Cluster expansion of a lattice gas on the centred square lattice: how to share the energy among clusters

The infinite centred square lattice consists of the integer points (x, y), of type A where x + y is even and B where it is odd, with metric R² = x² + y². Each site has an occupation n = 0 or 1, and H = Σ V nᵢnⱼ + Σ W nᵢnⱼnₖ − Σ μ nᵢ, counting each pair once, with couplings labelled by symmetry class. W₁ acts on every image of the right triangle (0,0), (1,0), (0,1) (2 per site). W₂ acts on every image of the right triangle (0,0), (1,0), (1,1) (2 per site).

class | R² | example | pairs per site
1 | 1 | (0,0) to (1,0), A–B | 2

Bound the ground-state energy per site, E₀, for (V₁, W₁, W₂, μ) = (4, 1, −1, 17), (4, 1, 1, 19) and (3, 1, 1, 18).

With spatial averages θ = ⟨n⟩, P = ⟨nᵢnⱼ⟩ and T = ⟨nᵢnⱼnₖ⟩, the energy per site is E = 2V₁P₁ + 2W₁T₁ + 2W₂T₂ − (1/2)μθ_A − (1/2)μθ_B. If a cluster's energy ε averages to E over its symmetry images, then E₀ ≥ min ε. Equal shares divide each coefficient by the number of such terms in the cluster. Optimized shares, from a linear program, move weight between terms that are congruent under the lattice's symmetries. Consistent marginals also allow differences of congruent products that are not in H, which average to zero too. Every bound is checked exactly on all states. The clusters need not be nested, and a site's letter also stands for its value.

sites | cluster | terms in θ_A, θ_B, P₁, T₁, T₂ | states up to symmetry
4 | a (0,0), b (1,0), c (0,1), d (1,1) | 2, 2, 4, 2, 2 | 9
9 | a (0,−1), b (1,−1), c (2,−1), d (0,0), e (1,0), f (2,0), g (0,1), k (1,1), l (2,1) | 4, 5, 12, 8, 8 | 102
10 | a (−1,−1), b (0,−1), c (−1,0), d (0,0), e (1,0), f (0,1), g (1,1), k (2,1), l (1,2), m (2,2) | 4, 6, 12, 10, 6 | 312
13 | a (1,−2), b (0,−1), c (1,−1), d (2,−1), e (−1,0), f (0,0), g (1,0), k (2,0), l (3,0), m (0,1), o (1,1), p (2,1), r (1,2) | 4, 9, 16, 16, 8 | 1236

The 4-site cluster can be checked by hand. The table below lists its states up to symmetry, with their sums of the terms in θ_A, θ_B, P₁, T₁, T₂, and their energies.
For (4, 1, −1, 17), equal shares for (θ_A, θ_B, P₁, T₁, T₂) are (−17/4, −17/4, 2, 1, −1), which gives ε₁ ≥ −39/4.
For (4, 1, 1, 19), equal shares are (−19/4, −19/4, 2, 1, 1), which gives ε₂ ≥ −19/2.
For (3, 1, 1, 18), equal shares are (−9/2, −9/2, 3/2, 1, 1), which gives ε₃ ≥ −19/2.

abcd | sums of its terms | 4ε₁ | 4ε₂ | 2ε₃
0000 | 0, 0, 0, 0, 0 | 0 | 0 | 0
0001 | 1, 0, 0, 0, 0 | −17 | −19 | −9
0010 | 0, 1, 0, 0, 0 | −17 | −19 | −9
0011 | 1, 1, 1, 0, 0 | −26 | −30 | −15
0110 | 0, 2, 0, 0, 0 | −34 | −38 | −18
0111 | 1, 2, 2, 1, 0 | −31 | −37 | −19
1001 | 2, 0, 0, 0, 0 | −34 | −38 | −18
1011 | 2, 1, 2, 0, 1 | −39 | −37 | −19
1111 | 2, 2, 4, 2, 2 | −36 | −28 | −16

For (4, 1, −1, 17), take vacancies only at (1,0), with periods (2,0), (0,2) (4-site √2×√2 cell). Its moments (θ_A, θ_B, P₁, T₁, T₂) are (1, 1/2, 1/2, 0, 1/2), so E₀ ≤ −39/4. The table gives a lowest state of each cluster under equal shares, and its lower bounds. Gaps, in brackets, are relative to the ordering energy (a uniformly random configuration’s energy minus this one’s), −13/2 + 39/4 = 13/4. Consistent marginals gain nothing over optimized shares on these clusters. An entry “same” repeats the bound to its left.

sites | lowest state | equal | optimized
4 | 1011 | −39/4 | same
9 | 111101111 | −329/30 (37%) | −39/4
10 | 1011101011 | −39/4 | same
13 | 1010110110101 | −185/18 (16%) | −39/4

So E₀ = −39/4. On 9 sites equal shares pick 111101111, which, averaged over the cluster's symmetries, gives ⟨be⟩ = 0 but ⟨ab⟩ = 1, although these are congruent.

For (4, 1, 1, 19), take particles on type A and vacancies on type B. Its moments are (1, 0, 0, 0, 0), so E₀ ≤ −19/2. Gaps, in brackets, are relative to the ordering energy, −7 + 19/2 = 5/2. Consistent marginals gain nothing over optimized shares on these clusters.

sites | lowest state | equal | optimized
4 | 0110 | −19/2 | same
9 | 111101111 | −323/30 (51%) | −19/2
10 | 1110110111 | −671/60 (67%) | −19/2
13 | 1010110110101 | −211/18 (89%) | −19/2

So E₀ = −19/2.

For (3, 1, 1, 18), take the structure found for (4, 1, −1, 17). Its moments are (1, 1/2, 1/2, 0, 1/2), so E₀ ≤ −19/2. Gaps, in brackets, are relative to the ordering energy, −7 + 19/2 = 5/2. Consistent marginals gain nothing over optimized shares on these clusters.

sites | lowest state | equal | optimized
4 | 0111 | −19/2 | same
9 | 111101111 | −56/5 (68%) | −19/2
10 | 1110110111 | −111/10 (64%) | −19/2
13 | 1010110110101 | −23/2 (80%) | −19/2

So E₀ = −19/2.

The linear programs for the two largest clusters took 0.1 s on 10 sites and 0.6 s on 13 sites.